An electron on a dipole of charges ±1 at a separation of 5, lowest π state: from a local energy fitted at a few configurations to a proof

An electron moves around two fixed point charges on the z axis: A, of charge 1, at z = −2.5, and B, of charge −1, at z = 2.5. Its distances are a from A and b from B. E is the lowest level with angular momentum 1 about the z axis. In atomic units, without the constant Coulomb energy between A and B,
  H = −∇²/2 + V, with V = 1/b − 1/a.
A large variational calculation gives E ≈ −0.0012421 (computed), and the continuum for this symmetry starts at 0. The task is to prove a lower bound without a basis set.

Use the prolate spheroidal coordinates λ = (a + b)/5 and μ = (a − b)/5, and let p = λ² − μ², so that λ ≥ 1, −1 ≤ μ ≤ 1 and V = 4μ/(5p). The lowest state is unique and has no nodes beyond those that its symmetry forces, so it is χ times a function of λ and μ, where χ = x + iy. As ∇²χ = 0, ∇²(χf) = χΔf, where Δf = ∇²f + 2∇χ·∇f/χ. Then
  |∇λ|² = 4(λ² − 1)/(25p), |∇μ|² = 4(1 − μ²)/(25p), ∇λ·∇μ = 0, Δλ = 16λ/(25p), Δμ = −16μ/(25p).

The local energy of φ = χ exp(−S) is
  W = Hφ/φ = V + ΔS/2 − |∇S|²/2.
For any state ψ of this form, integration by parts gives ⟨ψ|H − W|ψ⟩ = ∫|∇ψ − ψ∇φ/φ|²/2 ≥ 0, so E ≥ inf W (Barta's inequality). Here S must be finite inside the region. It may have cusps, but no kink across a surface, which would add a delta function to W. It is easy to choose the coefficients that maximize the lowest W on a sample of configurations, but that proves nothing, since the optimum tends to push W down wherever it is not sampled. So minimize W numerically to find a counterexample, a simple configuration where W is lower, add it to the sample, and optimize again. The coefficients are rounded one at a time, optimizing the rest again. Rounding can lower W a little. The final bound is a round number just below inf W, and its gap to E comes from the printed numbers. Where W can diverge, the constraint is that its leading coefficient is not negative. Limits are for ε → 0⁺.

Take S = αλ + βμ + γ ln(3 + λ) + δ/(3 − μ), for which
  W = 8αλ/(25p) + 4(5 − 2β)μ/(25p) + 8γλ/(25p(3 + λ)) − 2γ(λ² − 1)/(25p(3 + λ)²) − 8δμ/(25p(3 − μ)²) + 4δ(1 − μ²)/(25p(3 − μ)³) − 2(α + γ/(3 + λ))²(λ² − 1)/(25p) − 2(1 − μ²)(β + δ/(3 − μ)²)²/(25p).
The last two terms of S were picked by scanning about 30 simple ones, with constants sized from the variational wave function. That scan already optimized S over all configurations, and proved E ≥ −0.00233 with
  S = 0.004λ + 1.11μ + 3.5 ln(3 + λ) + 8.3/(3 − μ).
Here the coefficients are found again from a sample, and the known optimum's gap to E sets how finely to round, and when to stop.

Begin with a sample of typical configurations, drawn at random from the variational wave function and moved to the nearest points of a coarse grid:
  λ = 6, μ = −0.5 (14 from A): W ≈ −0.01119 + 0.05371α + 0.004476β + 0.005γ + 0.0004436δ − (0.2799α + 0.0311γ)² − (0.04097β + 0.003344δ)²
  λ = 16, μ = −0.5 (39 from A): W ≈ −0.00156 + 0.02α + 0.000626β + 0.000833γ + 0.000062δ − (0.282α + 0.0149γ)² − (0.0153β + 0.00125δ)²
  λ = 3.5, μ = 0 (in the midplane): W ≈ 0.09143α + 0.01233γ + 0.0004837δ − (0.2711α + 0.0417γ)² − (0.08081β + 0.008979δ)²
  λ = 6, μ = 0 (in the midplane): W ≈ 0.05333α + 0.004966γ + 0.0001646δ − (0.2789α + 0.03099γ)² − (0.04714β + 0.005238δ)²
  λ = 3.5, μ = −0.5 (7.5 from A): W = −3α²/40 − 3αγ/130 − β²/200 − βδ/1225 − 3γ²/1690 − 2δ²/60025 + 7α/75 + β/75 + 319γ/25350 + 34δ/25725 − 1/30

Round 1. The best coefficients for the sample are about δ = 100, γ = −0.24, β = −8.14 and α = 0.16, and the lowest W in it is then 0.00082. That is above the computed E, so W must be lower somewhere else.
A counterexample is λ = 1, μ = 1 − ε (at B), where
  εW → 4α/25 − 4β/25 + γ/25 − δ/25 + 2/5.
With these coefficients that is −2.3, so W → −∞. Add it to the sample.

Round 2. The best coefficients for the sample are about δ = 11, γ = 2.3, β = 0.37 and α = 0.052, and the lowest W in it is then −0.00047. That is above the computed E, so W must be lower somewhere else.
A counterexample is λ = 1, μ = ε − 1 (at A), where
  εW → 4α/25 + 4β/25 + γ/25 + δ/100 − 2/5.
With these coefficients that is −0.13, so W → −∞. Add it to the sample.

Round 3. The best coefficients for the sample are about δ = 4.6, γ = 2.35, β = 1.506 and α = 0.12, and the lowest W in it is then −0.00154.
A counterexample is λ = 1, μ = −0.5 (between A and B, 1.3 from A), where
  W = −2β²/25 − 16βδ/1225 − 32δ²/60025 + 32α/75 + 16β/75 + 8γ/75 + 544δ/25725 − 8/15.
With these coefficients that is −0.0961. Add it to the sample.

Round 4. The best coefficients for the sample are about δ = 8.5, γ = 3.5, β = 1.09 and α = 0.0038, and the lowest W in it is then −0.00225.
A counterexample is λ = 1, μ = 0.5 (between A and B, 1.3 from B), where
  W = −2β²/25 − 16βδ/625 − 32δ²/15625 + 32α/75 − 16β/75 + 8γ/75 − 224δ/9375 + 8/15.
With these coefficients that is −0.00754. Add it to the sample.

Round 5. The best coefficients for the sample are about δ = 8.3, γ = 3.5, β = 1.105 and α = 0.0016, and the lowest W in it is then −0.00227.
A counterexample is λ = 1, μ = −0.9 (between A and B, 0.25 from A), where
  W = −2β²/25 − 16βδ/1521 − 800δ²/2313441 + 32α/19 + 144β/95 + 8γ/19 + 115360δ/1127061 − 72/19.
With these coefficients that is −0.00659. Add it to the sample.

Round 6. The best coefficients for the sample are about δ = 8.3, γ = 3.5, β = 1.11 and α = 0.004, and the lowest W in it is then −0.00228.
No configuration is much lower now. With S = 0.004λ + 1.11μ + 3.5 ln(3 + λ) + 8.3/(3 − μ), the inequality W ≥ −0.00235, with its denominators cleared, was verified rigorously for all configurations by Bernstein subdivision. That proves E ≥ −0.00235, which leaves a gap of 0.0011 to the computed E. This bound is worse than the −0.00233 that the scan had already proved, but only by rounding, as S is the same. Without rounding, the lowest W in the sample could reach −0.00226 (computed). So no coefficients can give more than about that, and the rest of the gap needs more terms.